Blume–Capel model on the Kekulé-distorted honeycomb lattice, with J₁, J₂, h and D

The infinite Kekulé-distorted honeycomb lattice has sites (0,−2), (2,−2), (−2,0), (2,0), (−2,2), (0,2), repeated with periods (7,0) and (0,7), with metric R² = x² + xy + y². Each site has a spin S = 0 or ±1, and H = Σ J SᵢSⱼ + Σ D Sᵢ² − Σ h Sᵢ, counting each pair once, with couplings labelled by symmetry class.

class | R² | example | pairs per site
1 | 4 | (2,0) to (0,2) | 1
2 | 9 | (2,0) to (5,0) | 1/2

Bound the ground-state energy per site, E₀, for (J₁, J₂, h, D) = (3, −2, 5, 1), (−4, 2, 1, 1) and (3, −1, 3, 1).

With spatial averages M = ⟨S⟩, Q = ⟨S²⟩ and C = ⟨SᵢSⱼ⟩, the energy per site is E = J₁C₁ + (1/2)J₂C₂ − hM + DQ. An inequality that holds in every state of a small cluster can be averaged over all the cluster's symmetry images. That makes it a linear constraint on these moments in any configuration, periodic or not. Below, a, b, c, … are the values on a cluster's sites, in order, and brackets give the classes of their pairs. Each step adds a constraint that the last optimum violates, and minimizes E again. The steps were picked from a wider search, with the final certificate known.

For (3, −2, 5, 1), E = −5M + Q + 3C₁ − C₂. Term by term, E ≥ −9 at the moments (M, Q, C₁, C₂) = (1, 0, −1, 1).
On the site a (2,0), the integer N = a has ⟨N⟩ = M and ⟨N²⟩ = Q, so N(N−1) ≥ 0 gives L₁ = −M + Q ≥ 0. It was −1 at the last optimum; now linear programming gives E ≥ −8 at (1, 1, −1, 1).
On (2,0), (0,2) [in class 1], (a+b−1)(a+b−2) ≥ 0 gives L₂ = 1 − 3M + Q + C₁ ≥ 0. It was −2; now E ≥ −14/3 at (1/3, 1, −1, 1).
On the sites of L₂, (a+b)(a+b−1) ≥ 0 gives L₃ = −M + Q + C₁ ≥ 0. It was −1/3; now E ≥ −4 at (1/2, 1, −1/2, 1).
On the sites of L₂, −a − b + ab ≥ −1 in all 3² states, so L₄ = 1 − 2M + C₁ ≥ 0. It was −1/2; now E ≥ −3 at (1/2, 1/2, 0, 1).
On the 5-site cluster a (2,0), b (5,0), c (0,2), d (5,2), e (0,5), add these lines, whose means follow the arrows:
  −(a + c + d) → −3M
  5c² + 4e² + 3a² + 2b² + d² → 15Q
  4ac + 2bd → 6C₁
  −4ab − 8ce → −12C₂
  2de − 2ae → 0, in a further class 5, with R² = 19
Over 3⁵ states the least sum is 0, so L₅ = −M + 5Q + 2C₁ − 4C₂ ≥ 0. It was −2; now E ≥ −11/4 at (0, 1, −1, 3/4).
On the sites of L₅, add:
  2ac + bd → 3C₁
  −ab − 2ce → −3C₂
  de − ae → 0, in class 5
Over 3⁵ states the least sum is −4, so L₆ = 4 + 3C₁ − 3C₂ ≥ 0. It was −5/4; now E ≥ −8/3 at (1/3, 1, −1/3, 1).
The certificate is E + 8/3 = (12/5)L₄ + (1/5)L₅ + (1/15)L₆, in which no term is negative. From above, a search of periodic cells suggests S = 0 where 2x + y ≡ 3, 4 mod 14; S = −1 for 9, 12; otherwise S = +1 (12-site cell). Per cell SᵢSⱼ sums to −8 over 12 and 4 over 6 pairs, and the moments are (1/6, 5/6, −2/3, 2/3), so E₀ = −8/3.
Relative to the ordering energy (a uniformly random configuration’s energy minus this one’s), 2/3 + 8/3 = 10/3, the gap went 190%, 160%, 60%, 40%, 10%, 2.5%, 0, and dropping one constraint reopens it to 35% (L₄), 10% (L₅) or 2.5% (L₆). In this structure (2,0) and (5,7) and their periodic copies can each change at no cost, and no two share a term, so the residual entropy is at least (1/6) ln 2 per site.

For (−4, 2, 1, 1), E = −M + Q − 4C₁ + C₂. With L₁ to L₆, E ≥ −5 at (1, 1, 1, −1).
On (2,0), (5,0) [in class 2], (a+b)(a+b−1) ≥ 0 gives L₇ = −M + Q + C₂ ≥ 0. It was −1; now E ≥ −4 at (1, 1, 1, 0).
On the sites of L₇, −a − b + ab ≥ −1 in all 3² states, so L₈ = 1 − 2M + C₂ ≥ 0. It was −1, but (1/2, 1/2, 1, 0) still reaches −4.
On the sites of L₂, (a−b)(a−b−1) ≥ 0 gives L₉ = Q − C₁ ≥ 0. It was −1/2, but (0, 1, 1, −1) still reaches −4.
On the sites of L₅, add:
  −bd − 2ac → −3C₁
  2ce + ab → 3C₂
  de − ae → 0, in class 5
Over 3⁵ states the least sum is −4, so L₁₀ = 4 − 3C₁ + 3C₂ ≥ 0. It was −2; now E ≥ −11/3 at (1/3, 1, 1, −1/3).
The certificate is E + 11/3 = (1/2)L₈ + L₉ + (1/6)L₁₀ + (5/2)(1 − C₁). Take S = −1 where x − y ≡ 2, 4, 17, 19 mod 21; otherwise S = +1 (18-site cell). Per cell SᵢSⱼ sums to 18 over 18 and −3 over 9 pairs, which matches the optimum, so E₀ = −11/3.
Relative to the ordering energy, 2/3 + 11/3 = 13/3, the gap went 31%, 7.7%, 7.7%, 7.7%, 0, and dropping one constraint reopens it to 7.7% (L₈), 7.7% (L₉) or 7.7% (L₁₀). The simpler choice of S = +1 everywhere has moments (1, 1, 1, 1), so the certificate's nonzero term is L₁₀ = 4, and it lies (1/6)·4 = 2/3 above the lower bound.

For (3, −1, 3, 1), E = −3M + Q + 3C₁ − (1/2)C₂. With L₁ to L₁₀, E ≥ −13/6 at (0, 1, −1, 1/3).
The certificate is E + 13/6 = 2L₃ + (1/2)L₄ + (1/6)L₆ + (1 − Q). Take S = −1 where 2x + y ≡ 2, 5, 10, 11 mod 14; otherwise S = +1 (12-site cell). Per cell SᵢSⱼ sums to −12 over 12 and 2 over 6 pairs, which matches the optimum, so E₀ = −13/6.
Relative to the ordering energy, 2/3 + 13/6 = 17/6, dropping one constraint reopens the gap to 18% (L₃), 8.8% (L₄) or 7.4% (L₆). For general couplings the multipliers are 2J₁ + J₂ − h on L₃, (2h − 2J₁ − J₂)/2 on L₄, −J₂/6 on L₆ and 2J₁ + J₂ − h − D on (1 − Q). Varying h alone, the proof holds for 5/2 ≤ h ≤ 4. Above 4 the structure is beaten by S = 0 where 2x + y ≡ 3, 4 mod 14; S = −1 for 9, 12; otherwise S = +1 (12-site cell), with moments (1/6, 5/6, −2/3, 2/3).

The searches whose results were kept took 0.3 s.